Order of two Bloch levels at Γ in a hexagonal lattice with plane group p3m1

A particle in the infinite continuum has H = −∇² + V, with

V = −0.1 C₁ − 0.1 C₂ + 0.1 C₃
C₁ = sin x − sin y − sin(x − y)
C₂ = cos(2x − y) + cos(x − 2y) + cos(x + y)
C₃ = cos 2x + cos 2y + cos(2x − 2y)

The coordinates are the phases bᵢ·r of the cell's reciprocal basis, so ∇² = ∂x² + ∂x∂y + ∂y², with energies in units of ħ²b₁²/2m. Reciprocal vectors G = (h, j) have integer entries, and |G|² = h² + hj + j².

At Bloch vector k = (0, 0), sector A is odd under (x, y) → (−x + y, y) and (−y, −x). Sector B is even under (−x + y, y) and (−x + y, −x). Bound their lowest levels, E_A and E_B, and Δ = E_B − E_A.

Bounds are rounded outwards (lower ones down, upper ones up), and each term in a sum's upper bound is rounded up. Percentages and bounds on Δ come from the printed numbers.

Term by term V ≥ −(0.1×3 + 0.1×3 + 0.1×3) = −0.9, and subdividing the cell proves V ≥ v = −0.71.

Sector A has symmetrized waves of kinetic energy 3, 7, 7, …, of which five are needed.

function | kinetic energy t | mean square
f₁ = sin(2x − y) − sin(x − 2y) − sin(x + y) | 3 | 3/2
f₂ = cos(3x − 2y) − cos(3x − y) − cos(2x − 3y) + cos(2x + y) + cos(x − 3y) − cos(x + 2y) | 7 | 3
f₃ = sin(3x − 2y) + sin(3x − y) − sin(2x − 3y) − sin(2x + y) − sin(x − 3y) − sin(x + 2y) | 7 | 3
f₄ = sin(4x − 2y) − sin(2x − 4y) − sin(2x + 2y) | 12 | 3/2
f₅ = sin(4x − 3y) + sin(4x − y) − sin(3x − 4y) − sin(3x + y) − sin(x − 4y) − sin(x + 3y) | 13 | 3

C₁f₁ = (1/2) f₂
C₂f₁ = −f₁ + (1/2) f₄
C₃f₁ = −(1/2) f₃ + (1/2) f₅
Vf₁ = 0.1 f₁ − 0.05 f₂ − 0.05 f₃ − 0.05 f₄ + 0.05 f₅

So f₁ has energy θ = 3 + 0.1 = 3.1, and squared couplings (after normalization) w₂ = 0.05²×2 = 0.005, w₃ = 0.05²×2 = 0.005, w₄ = 0.05² = 0.0025 and w₅ = 0.05²×2 = 0.005. Orthogonal to f₁, H ≥ t + v ≥ 7 − 0.71 = 6.29. By the Schur complement, any E below 6.29 with Σ w/(t + v − E) ≤ θ − E is a lower bound. At E = 3.096 the sum is 0.01/3.194 + 0.0025/8.194 + 0.005/9.194 ≤ 0.00314 + 0.00031 + 0.00055 = 0.00400, and θ − E = 0.004, so E_A ≥ 3.096. Temple's inequality, with variance Σw = 0.0175 and the second level at least 6.29, gives 3.1 − 0.0175/3.19 ≥ 3.0945. V averages 0.05 in f₂, so f₁ + u f₂ has energy (3.1 − 0.2 u + 14.1 u²)/(1 + 2 u²), and u = 0.013 gives E_A ≤ 3.0988.

Sector B starts at t = 0, 1, 1, …, of which four are needed.

function | t | mean square
g₁ = 1 | 0 | 1
g₂ = sin x − sin y − sin(x − y) | 1 | 3/2
g₃ = cos(2x − y) + cos(x − 2y) + cos(x + y) | 3 | 3/2
g₄ = cos 2x + cos 2y + cos(2x − 2y) | 4 | 3/2

C₁g₁ = g₂
C₂g₁ = g₃
C₃g₁ = g₄
Vg₁ = −0.1 g₂ − 0.1 g₃ + 0.1 g₄

Here θ = 0, and w₂ = 0.1²×(3/2) = 0.015, w₃ = 0.1²×(3/2) = 0.015 and w₄ = 0.1²×(3/2) = 0.015. E must stay below 1 − 0.71 = 0.29. At E = −0.055 the sum is 0.015/0.345 + 0.015/2.345 + 0.015/3.345 ≤ 0.0435 + 0.0064 + 0.0045 = 0.0544, and θ − E = 0.055, so E_B ≥ −0.055. Temple's inequality, with variance Σw = 0.045, gives 0 − 0.045/0.29 ≥ −0.156. V averages −0.15 in g₂, so g₁ + u g₂ has energy (−0.3 u + 1.275 u²)/(1 + 1.5 u²), and u = 0.12 gives E_B ≤ −0.017.

So far −3.1538 ≤ Δ ≤ −3.113, which already puts B lower. Now let P project on a sector's n functions of least kinetic energy, listed above or not. Ritz's upper bound ignores the rest. Schur's lower bound keeps the couplings to them, but lowers V to −0.71 among them. Aronszajn's lowers W = V + 0.71 ≥ 0 to WP(PWP)⁻¹PW, and also bounds the second level, which Temple's inequality needs.

sector | n | Ritz (upper) | Schur | Aronszajn | Temple | (upper − best lower)/splitting | time
A | 1 | 3.1000 | 3.0960 | 3.0960 | 3.0945 | 0.13% | 2 ms
A | 3 | 3.09751 | 3.09665 | 3.09665 | 3.09557 | 0.028% | 2 ms
A | 8 | 3.09671892 | 3.09671873 | 3.09671873 | 3.09671801 | 6.1×10⁻⁶% | 3 ms
B | 1 | 0.000 | −0.055 | −0.051 | −0.156 | 1.6% | 2 ms
B | 3 | −0.017 | −0.031 | −0.031 | −0.063 | 0.45% | 2 ms
B | 8 | −0.028287 | −0.028309 | −0.028308 | −0.028521 | 0.00067% | 3 ms

Hence −3.12502692 ≤ Δ ≤ −3.12500573, and B is lower. Among all the levels at this k (uncertified), E_A is band 13 and E_B is band 1.

First-order perturbation theory gives Δ = −3.1. Second order gives 3.1 − 0.01/4 − 0.0025/9 − 0.005/10 ≈ 3.09672222 for A, which is provably too high, by about 0.00011% of |Δ|. For B it gives 0 − 0.015/1 − 0.015/3 − 0.015/4 ≈ −0.02375000, which is provably too high, by about 0.15% of |Δ|.

Against E_A ≈ 3.0967187 (from a more precise calculation), at n = 3 the Ritz value, 3.0975016, is 0.0007829 too high and the Schur bound, 3.0966504, is 0.0000683 too low. The omitted part of the state has mean kinetic energy 13 and mean potential 0.06 (uncertified), where the bound assumes −0.71. Giving every omitted function the least of their kinetic energies, 12, makes the Schur bound 3.0965854, which multiplies its error by 2.0. Using the floor −0.9 instead makes the Schur bound 3.0966316, which multiplies its error by 1.3.